A dilute three-dimensional Bose gas with three repulsive steps

Spinless bosons fill space, with ħ = mass = 1 and a pair potential v(r) that is 36 up to r = 0.1, 16 up to r = 0.3, 0.25 up to r = 1 and 0 beyond. We bound the ground-state energy per particle, e, in the thermodynamic limit, at the densities n = 0.00002, n = 2×10⁻⁸, n = 10⁻⁹ and n = 10⁻¹⁶.

Bounds on e are rounded outwards (lower ones down, upper ones up), and the gaps between them come from the printed numbers. Each k² is rounded down.

Solve ∇²f = vf outwards, with sinh(κr)/r and cosh(κr)/r, κ = √v: κ = 6 gives f′/f = 1.172 at r = 0.1, κ = 4 gives f′/f = 1.511 at r = 0.3 and κ = 0.5 gives f′/f = 0.1769 at r = 1. Matching 1 − a/r gives the scattering length a = 0.1769/1.1769 = 0.1503. Energies marked * are in units of the dilute limit, 2πna. The mean field would give e* ≤ 1.542.

Dyson's lemma. If −∇²f + vf = k²f has f > 0 and f′ ≥ 0 up to R, then integrating along rays in the other particles' Voronoi cells gives H ≥ k²X/2, where X counts the particles with a neighbour within R. The others form a packing, so their share is at most √2/(nR³) (Hales), and e ≥ k²(1 − share)/2.

From above, take such an f with f′(b) just above 0, scaled to 1 from b on. Its product over pairs has e = (n/2)∫g(v − ½∇²ln f) (Jackson–Feenberg). The bracket is nonnegative, and as f ≤ 1 the pair distribution obeys g ≤ f²/(1 − h)², with h = n∫(1 − f²). So e ≤ e₂/(1 − h)², where e₂ = (n/2)∫(f′² + vf²).

Quantity | n = 0.00002 | n = 2×10⁻⁸ | n = 10⁻⁹ | n = 10⁻¹⁶
na³ | 6.79×10⁻⁸ | 6.79×10⁻¹¹ | 3.40×10⁻¹² | 3.40×10⁻¹⁹
R | 51 | 530 | 1300 | 320000
k² | 0.00000341 | 3.03×10⁻⁹ | 2.05×10⁻¹⁰ | 1.37×10⁻¹⁷
packed share | 0.533 | 0.475 | 0.644 | 0.432
e* ≥ | 0.0421 | 0.0421 | 0.0386 | 0.0412
b | 20 | 200 | 500 | 100000
h | 0.00303 | 0.000302 | 0.0000946 | 3.78×10⁻⁷
e₂* | 1.0091 | 1.0009 | 1.0004 | 1.0000
e* ≤ | 1.0153 | 1.0016 | 1.0006 | 1.0001

Cells (Lieb–Yngvason). In Neumann cells of side ℓ, keep a share η of the kinetic energy, with gap Δ = ηπ²/(2ℓ²), and turn the rest into UX, with U = (1 − η)k²/2. In the constant state |0⟩ of p particles, let q be the chance that a pair is within R, and q₀ ≤ 1 its value without walls. Then ⟨X⟩ ≥ x = p(q/q₀)(1 − (1 − q₀)^(p−1)), and counting pairs gives ⟨X²⟩/⟨X⟩ ≤ w = min(p, p(p − 1)q[2 + (p − 2)(4q₀ + (p − 3)q)]/x). Since X ≥ X|0⟩⟨0|X/⟨X⟩, the cell's energy Eₚ is at least the smaller root of E² − (Δ + Uw)E + ΔUx, and E₁ = 0. If Eₚ ≥ μp − c up to a p at which Eₚ ≥ μp, superadditivity extends that to all p, and e ≥ μ − c/(nℓ³). The tables show a few p, and their x, w and Eₚ* use unrounded inputs.

n = 0.00002: ℓ = 58, R = 16, k² = 0.000111 and η = 0.31 give Δ* = 24.1, U* = 2.03 and q = 0.06313. Take μ* = 0.5347.
p | 2 | 3 | 10 | 16
x | 0.1263 | 0.3621 | 4.044 | 8.598
w | 2.000 | 2.460 | 10.00 | 16.00
Eₚ* | 0.2208 | 0.6215 | 5.018 | 8.795
Eₚ* − μ*p | −0.8486 | −0.9826 | −0.329 | 0.2398
The worst of all p ≤ 16 is p = 3, so e* ≥ 0.5347 − 0.9826/3.90224, which certifies 0.282.

n = 2×10⁻⁸: ℓ = 790, R = 120, k² = 2.61×10⁻⁷ and η = 0.19 give Δ* = 79.5, U* = 5.60 and q = 0.01230. Take μ* = 0.9371.
p | 2 | 4 | 9 | 18 | 27
x | 0.02460 | 0.1454 | 0.8414 | 3.352 | 7.221
w | 2.000 | 2.174 | 3.081 | 6.614 | 12.97
Eₚ* | 0.1208 | 0.7114 | 4.038 | 14.64 | 25.35
Eₚ* − μ*p | −1.7534 | −3.037 | −4.3959 | −2.2278 | 0.0483
The worst of all p ≤ 27 is p = 9, so e* ≥ 0.9371 − 4.3959/9.86078, which certifies 0.491.

n = 10⁻⁹: ℓ = 2400, R = 310, k² = 1.51×10⁻⁸ and η = 0.13 give Δ* = 118, U* = 6.96 and q = 0.007772. Take μ* = 1.091.
p | 2 | 6 | 13 | 26 | 38
x | 0.01554 | 0.2290 | 1.154 | 4.541 | 9.325
w | 2.000 | 2.278 | 3.417 | 7.962 | 15.34
Eₚ* | 0.09677 | 1.419 | 7.029 | 25.13 | 41.84
Eₚ* − μ*p | −2.08523 | −5.127 | −7.154 | −3.236 | 0.382
The worst of all p ≤ 38 is p = 13, so e* ≥ 1.091 − 7.154/13.824, which certifies 0.573.

n = 10⁻¹⁶: ℓ = 970000, R = 41000, k² = 6.54×10⁻¹⁵ and η = 0.036 give Δ* = 2000, U* = 33.4 and q = 0.0003015. Take μ* = 1.715.
p | 2 | 45 | 91 | 234 | 377
x | 0.0006030 | 0.5929 | 2.435 | 15.85 | 40.30
w | 2.000 | 2.617 | 4.537 | 19.14 | 47.47
Eₚ* | 0.01948 | 19.14 | 78.40 | 493.1 | 1070
Eₚ* − μ*p | −3.41052 | −58.035 | −77.665 | 91.79 | 423.445
The worst of all p ≤ 377 is p = 91, so e* ≥ 1.715 − 77.665/91.2673, which certifies 0.864.

Result | n = 0.00002 | n = 2×10⁻⁸ | n = 10⁻⁹ | n = 10⁻¹⁶
e* ≥, cells reoptimized for Temple's Ux(Δ − Uw)/(Δ − Ux) | 0.253 | 0.471 | 0.560 | 0.862
best gap/upper bound | 72% | 51% | 43% | 14%